Building Bazley's bound for ¹A₁, ³E and ¹E in He₅⁸⁺ (square pyramid, R = 1.25 bohr)

Two electrons move in the continuum around fixed nuclei: He(1) is the apex of a square pyramid with every edge R, and He(2), He(3), He(4) and He(5) go round its base, where R = 1.25. In atomic units Ĥ = h₁ + h₂ + 1/r₁₂, with h = −∇²/2 − 2/r_He(1) − 2/r_He(2) − 2/r_He(3) − 2/r_He(4) − 2/r_He(5). Energies omit the nuclear repulsion, 8·4/1.25 + 2·4/1.768 ≈ 30.125. The point group is C4v, with He(1) at (0, 0, 0.71) and He(2) at (0.88, 0, −0.18) and the others placed by symmetry. In each of the sectors ¹A₁ (totally symmetric), ³E (transforming like x) and ¹E, the levels are E₀ ≤ E₁ ≤ …, with each multiplet counted once. Which configurations carry the lower bound on E₀?

Bounds are rounded outwards (lower ones down, upper ones up). Gaps and percentages come from the printed numbers.

The states of h below −2.55 are counted by the eigenvalues above 1 of its Birman–Schwinger kernel. Expanding that in 1925 Sturmians, with a bound on the rest, shows that eigenvalue number 27 is at most 0.95, so there are only 26: 8×a₁ + 6×e + 3×b₁ + 3×b₂. Gaussian orbitals |i⟩ approximate those, and 2×a₁ + e + b₂ more allow for correlation. Bounds on their residuals prove h ≥ Σ eᵢ|i⟩⟨i| − 2.55(1 − P), where P projects on all 31. These are the main ones used below, with their radius about the centre of charge, their mean inverse distance from each kind of centre (which shows where they sit) and their e:

orbital | √⟨r²⟩ | ⟨1/r_He(1)⟩ | ⟨1/r_He(2)⟩ | e
1a₁ | 0.832 | 1.39 | 1.09 | −9.464
1e | 1.05 | 0.86 | 1.16 | −7.552
2a₁ | 1.02 | 1.89 | 0.90 | −7.134
1b₁ | 1.19 | 0.76 | 1.19 | −6.086
3a₁ | 1.4 | 0.83 | 0.80 | −5.059
1b₂ | 1.5 | 0.70 | 0.79 | −4.672
4a₁ | 1.5 | 0.83 | 0.73 | −4.628
2e | 1.5 | 0.89 | 0.73 | −4.545
3e | 2.0 | 0.56 | 0.62 | −3.812
5a₁ | 2.0 | 0.81 | 0.55 | −3.676
6a₁ | 2.1 | 0.67 | 0.59 | −3.103

Without repulsion a configuration has its bare energy, the sum of its e. A state with an electron outside P is only known to lie above −9.464 − 2.55 = −12.014, a ceiling on every bound from these orbitals. Bazley's projection restores part of the repulsion: by Cauchy–Schwarz, 1/r₁₂ is at least the operator that is (Q r₁₂ Q)⁻¹ on a set Q of configurations and 0 elsewhere, so that replacement lowers every level. A bound is set either by an eigenvalue of the matrix inside Q or by something left outside. Q starts from the lowest configuration. Each later step adds the lowest one outside if that holds the bound down, and otherwise the one that gains most at that step. The first few give a certificate: with their bare energies D on a diagonal and a rounded matrix M ≥ Q r₁₂ Q, completing squares in D + M⁻¹ − x leaves as many negative ones as there are eigenvalues below x. That is done with the exact M⁻¹ and shown rounded, without terms under 0.0005, and rounding M and x can leave it a little below the table's row for the same configurations. The conclusions use each table's last row, and not these short certificates.

¹A₁ has 10·11/2 (a₁⊗a₁) + 7·8/2 (e⊗e) + 3·4/2 (b₁⊗b₁) + 4·5/2 (b₂⊗b₂) = 99 configurations. From above, 128 correlated Gaussians give −17.8185, which leaves 1.1095 to recover from bare (1a₁)².

added to Q | its bare energy | bound set by | E₀ ≥ | recovered
(1a₁)² | −9.464 − 9.464 = −18.928 | Q's matrix | −18.003 | 83.4%
(1e)² | −7.552 − 7.552 = −15.104 | Q's matrix | −17.964 | 86.9%
1a₁ 3a₁ | −9.464 − 5.059 = −14.523 | Q's matrix | −17.943 | 88.8%
(2a₁)² | −7.134 − 7.134 = −14.268 | Q's matrix | −17.924 | 90.5%
1a₁ 4a₁ | −9.464 − 4.628 = −14.092 | Q's matrix | −17.917 | 91.1%
1e 3e | −7.552 − 3.812 = −11.364 | Q's matrix | −17.911 | 91.7%
2a₁ 5a₁ | −7.134 − 3.676 = −10.810 | Q's matrix | −17.908 | 91.9%
all 99 |  | Q's matrix | −17.873 | 95.1%

For the first three, with x = −17.945:

rows of M | rows of M⁻¹, to four decimals | diagonal of D + M⁻¹ − x
1.082  −0.269  0.234 | 0.9967  0.1803  −0.1280 | 0.0137
−0.269  1.319  −0.237 | 0.1803  0.8131  0.1012 | 3.6541
0.234  −0.237  1.488 | −0.1280  0.1012  0.7083 | 4.1303

The quadratic form is about 4.130(v₃ − 0.031v₁ + 0.024v₂)² + 3.652(v₂ + 0.050v₁)² + 0.0005v₁². Outside Q nothing is below 1a₁ 2a₁ at −16.598, so E₀ ≥ −17.945, against the table's −17.943.

³E has 10·7 (a₁⊗e) + 7·3 (e⊗b₁) + 7·4 (e⊗b₂) = 119 configurations. From above, 128 correlated Gaussians give −16.2452, which leaves 0.7708 to recover from bare 1a₁ 1e.

added to Q | its bare energy | bound set by | E₀ ≥ | recovered
1a₁ 1e | −9.464 − 7.552 = −17.016 | Q's matrix | −16.323 | 89.9%
1e 3a₁ | −7.552 − 5.059 = −12.611 | Q's matrix | −16.305 | 92.2%
1a₁ 3e | −9.464 − 3.812 = −13.276 | Q's matrix | −16.299 | 93.0%
1e 1b₁ | −7.552 − 6.086 = −13.638 | Q's matrix | −16.293 | 93.8%
1e 1b₂ | −7.552 − 4.672 = −12.224 | Q's matrix | −16.289 | 94.3%
2a₁ 2e | −7.134 − 4.545 = −11.679 | Q's matrix | −16.286 | 94.7%
1e 6a₁ | −7.552 − 3.103 = −10.655 | Q's matrix | −16.285 | 94.8%
all 119 |  | Q's matrix | −16.269 | 96.9%

For the first three, with x = −16.3:

rows of M | rows of M⁻¹, to four decimals | diagonal of D + M⁻¹ − x
1.442  −0.265  −0.194 | 0.7210  0.1054  0.0603 | 0.0050
−0.265  1.728  0.148 | 0.1054  0.5977  −0.0330 | 4.2867
−0.194  0.148  2.062 | 0.0603  −0.0330  0.4930 | 3.5170

The quadratic form is about 4.287(v₂ + 0.025v₁ − 0.008v₃)² + 3.517(v₃ + 0.017v₁)² + 0.0013v₁². Outside Q nothing is below 1e 2a₁ at −14.686, so E₀ ≥ −16.3, against the table's −16.299.

¹E has 10·7 (a₁⊗e) + 7·3 (e⊗b₁) + 7·4 (e⊗b₂) = 119 configurations. From above, 128 correlated Gaussians give −15.8805, which leaves 1.1355 to recover from bare 1a₁ 1e.

added to Q | its bare energy | bound set by | E₀ ≥ | recovered
1a₁ 1e | −9.464 − 7.552 = −17.016 | Q's matrix | −16.073 | 83.0%
1e 1b₁ | −7.552 − 6.086 = −13.638 | Q's matrix | −16.043 | 85.7%
1a₁ 3e | −9.464 − 3.812 = −13.276 | Q's matrix | −16.022 | 87.5%
2a₁ 2e | −7.134 − 4.545 = −11.679 | Q's matrix | −16.016 | 88.1%
1e 1b₂ | −7.552 − 4.672 = −12.224 | Q's matrix | −16.009 | 88.7%
1e 2a₁ | −7.552 − 7.134 = −14.686 | Q's matrix | −16.002 | 89.3%
1e 4a₁ | −7.552 − 4.628 = −12.180 | Q's matrix | −15.996 | 89.8%
all 119 |  | Q's matrix | −15.969 | 92.2%

For the first three, with x = −16.024:

rows of M | rows of M⁻¹, to four decimals | diagonal of D + M⁻¹ − x
1.061  −0.232  −0.231 | 1.0078  0.1876  0.1116 | 0.0158
−0.232  1.233  0.022 | 0.1876  0.8461  0.0121 | 3.2321
−0.231  0.022  2.049 | 0.1116  0.0121  0.5005 | 3.2485

The quadratic form is about 3.248(v₃ + 0.034v₁ + 0.004v₂)² + 3.232(v₂ + 0.058v₁)² + 0.0012v₁². Outside Q nothing is below 1e 2a₁ at −14.686, so E₀ ≥ −16.024, against the table's −16.022.

Taking out of the full Q every configuration with an orbital of one symmetry lowers the bounds by:

orbitals | ¹A₁ | ³E | ¹E
a₁ | 1.055 (to bare (1a₁)²) | 0.747 (to bare 1a₁ 1e) | 1.047 (to bare 1a₁ 1e)
e | 0.052 | 0.747 (to bare 1a₁ 1e) | 1.047 (to bare 1a₁ 1e)
b₁ | 0.004 | 0.009 | 0.035
b₂ | 0.002 | 0.006 | 0.017

The full bounds took 28 s. In the vector that attains each (uncertified), the slack comes from the projected repulsion and from replacing h by e. Those two parts reach from the unrounded bound up to that vector's own true energy, and so need not add up to the gap to the Gaussians' upper bound. That gap is also given relative to the ionization energy (the ion's ground energy, from a separate trial function, less this level's upper bound: −9.461 + 17.818 = 8.357 for ¹A₁, −9.461 + 16.245 = 6.784 for ³E, −9.461 + 15.880 = 6.419 for ¹E).

sector | leading weights | true − projected repulsion | ⟨h₁ + h₂⟩ − bare | gap
¹A₁ | (1a₁)² 0.990, (1e)² 0.0040, 1a₁ 3a₁ 0.0018 | 1.0765 − 1.0166 = 0.0599 | 0.0055 | 0.0545 (0.65%)
³E | 1a₁ 1e 0.997, 1e 3a₁ 0.00080, 1e 1b₁ 0.00058 | 0.7569 − 0.7367 = 0.0202 | 0.0060 | 0.0238 (0.35%)
¹E | 1a₁ 1e 0.990, 1e 1b₁ 0.0041, 1e 2a₁ 0.0020 | 1.1174 − 1.0137 = 0.1037 | 0.0061 | 0.0885 (1.4%)